A Delsarte–Yudin test of the roots of D₈ as a ground state of 1/r⁶ on S⁷

N = 112 classical particles lie on the unit sphere in ℝ⁸, and r is the chord between two. The energy E sums 1/r⁶ over all 6216 pairs, and E₀ is its minimum. The candidate is the vectors in ℝ⁸ with 2 entries ±1 and any others 0, normalized.

Bounds are rounded outwards (lower ones down, upper ones up). Unlike other decimals, differences from a bound (also as percentages) use its printed value.

A vector that shares j nonzero positions with a given one, i of them with the opposite sign, can be chosen in C(2, j) C(j, i) C(6, 2 − j) 2^(2 − j) ways, and the inner product is (j − 2i)/2.

With t = x·y = 1 − r²/2, a pair has f(t) = 1/(2 − 2t)³. The zonal polynomials of S⁷ are P₁ = t, P₂ = (8t² − 1)/7, P₃ = (10t³ − 3t)/7, P₄ = (40t⁴ − 20t² + 1)/21, P₅ = (56t⁵ − 40t³ + 5t)/21, P₆ = (896t⁶ − 840t⁴ + 180t² − 5)/231, … Decimals are calculated from unrounded values, and then rounded.
t | partners n | f | P₂ | P₃ | P₄ | P₅
−1 | 1 | 1/64 | 1 | −1 | 1 | −1
−1/2 | 24 | 1/27 | 1/7 | 1/28 | −1/14 | 1/28
0 | 62 | 1/8 | −1/7 | 0 | 1/21 | 0
1/2 | 24 | 1 | 1/7 | −1/28 | −1/14 | −1/28
So E/N = ½ Σ n f = 18809/1152. The candidate's structure factors S_k = 1 + Σ n P_k are S₁ = 0, S₂ = 0, S₃ = 0, S₄ = 32/21, S₅ = 0, S₆ = 32/33, so it's a 3-design. Any configuration's S_k are sums of squares, and for h = Σ c_k P_k,
2E/N = 112c₀ − h(1) + Σ n (f − h) + Σ_(k≥1) c_k S_k.
A bound needs h ≤ f and c₁, c₂, … ≥ 0.

Interpolating f at its own −1, −1/2, −1/2, 0, 0, 1/2, 1/2 gives Newton coefficients 1/64, 37/864, 1/16, 61/432, 107/432, 247/216, 145/36, and h = 5189/13824 + (311/216) P₁ + (39755/13824) P₂ + (215/54) P₃ + (1967/512) P₄ + (97/36) P₅ + (1595/1536) P₆. It proves E₀/N ≥ 12.89, and misses the candidate by (c₄S₄ + c₆S₆)/2 ≈ 3.4.

In an ideal 5-design, the 111 partners would have Σt = −1, Σt² = 13, Σt³ = −1, Σt⁴ = 16/5, Σt⁵ = −1. Gauss quadrature puts them at the roots of 170t³ + 70t² − 37t − 7, that is at −0.6493, −0.1597, 0.3972, with weights 12.1, 58.24, 40.67. Let h touch f nearby. The divided differences of f at −2/3, −2/3, −1/5, −1/5, 2/5, 2/5 are
order 0: 27/1000, 27/1000, 125/1728, 125/1728, 125/216, 125/216
order 1: 243/5000, 1399/14400, 625/3456, 4375/5184, 625/216
order 2: 2497/24000, 1033/5760, 34375/31104, 53125/15552
order 3: 1549/9600, 8999/10368, 359375/93312
order 4: 11447/17280, 86995/31104
order 5: 20747/10368
Newton's products expand as
t + 2/3 = 2/3 + P₁
(t + 2/3)² = 41/72 + (4/3) P₁ + (7/8) P₂
(t + 2/3)²(t + 1/5) = 101/360 + (91/90) P₁ + (161/120) P₂ + (7/10) P₃
(t + 2/3)²(t + 1/5)² = 73/400 + (169/225) P₁ + (4781/3600) P₂ + (91/75) P₃ + (21/40) P₄
(t + 2/3)²(t + 1/5)²(t − 2/5) = 47/2250 + (443/3000) P₁ + (161/375) P₂ + (818/1125) P₃ + (7/10) P₄ + (3/8) P₅
So h = 0.32661 + 1.1435 P₁ + 2.0464 P₂ + 2.3717 P₃ + 1.7485 P₄ + (20747/27648) P₅. The slack f − h = (1/10368)(t + 2/3)²(t + 1/5)²(t − 2/5)²(27227 − 47074t + 20747t²)/(1 − t)³ is nonnegative on [−1, 1). Hence E₀/N ≥ (112c₀ − h(1))/2 ≈ (112 × 0.32661 − 50323/6000)/2, and
14.09 ≤ E₀/N ≤ 16.33.

These bounds differ by 2.24, which is 14% of the upper bound. Of the slack, 3.6% comes from t = −1, 1.7% from t = −1/2, 10.4% from t = 0, 24.6% from t = 1/2 and 59.7% from S₄. The candidate is not a ground state: numerical descent reaches a verified E/N ≤ 14.43, which is below the candidate's E/N by 1.90, or 85% of the gap. So 14.09 ≤ E₀/N ≤ 14.43.

Lower degrees give 6.7 (degree 1, contacts at −0.009), 8.8 (degree 2, contacts at −1, 0.109), 12.5 (degree 3, contacts at −0.377, 0.309) and 13.5 (degree 4, contacts at −1, −0.277, 0.361).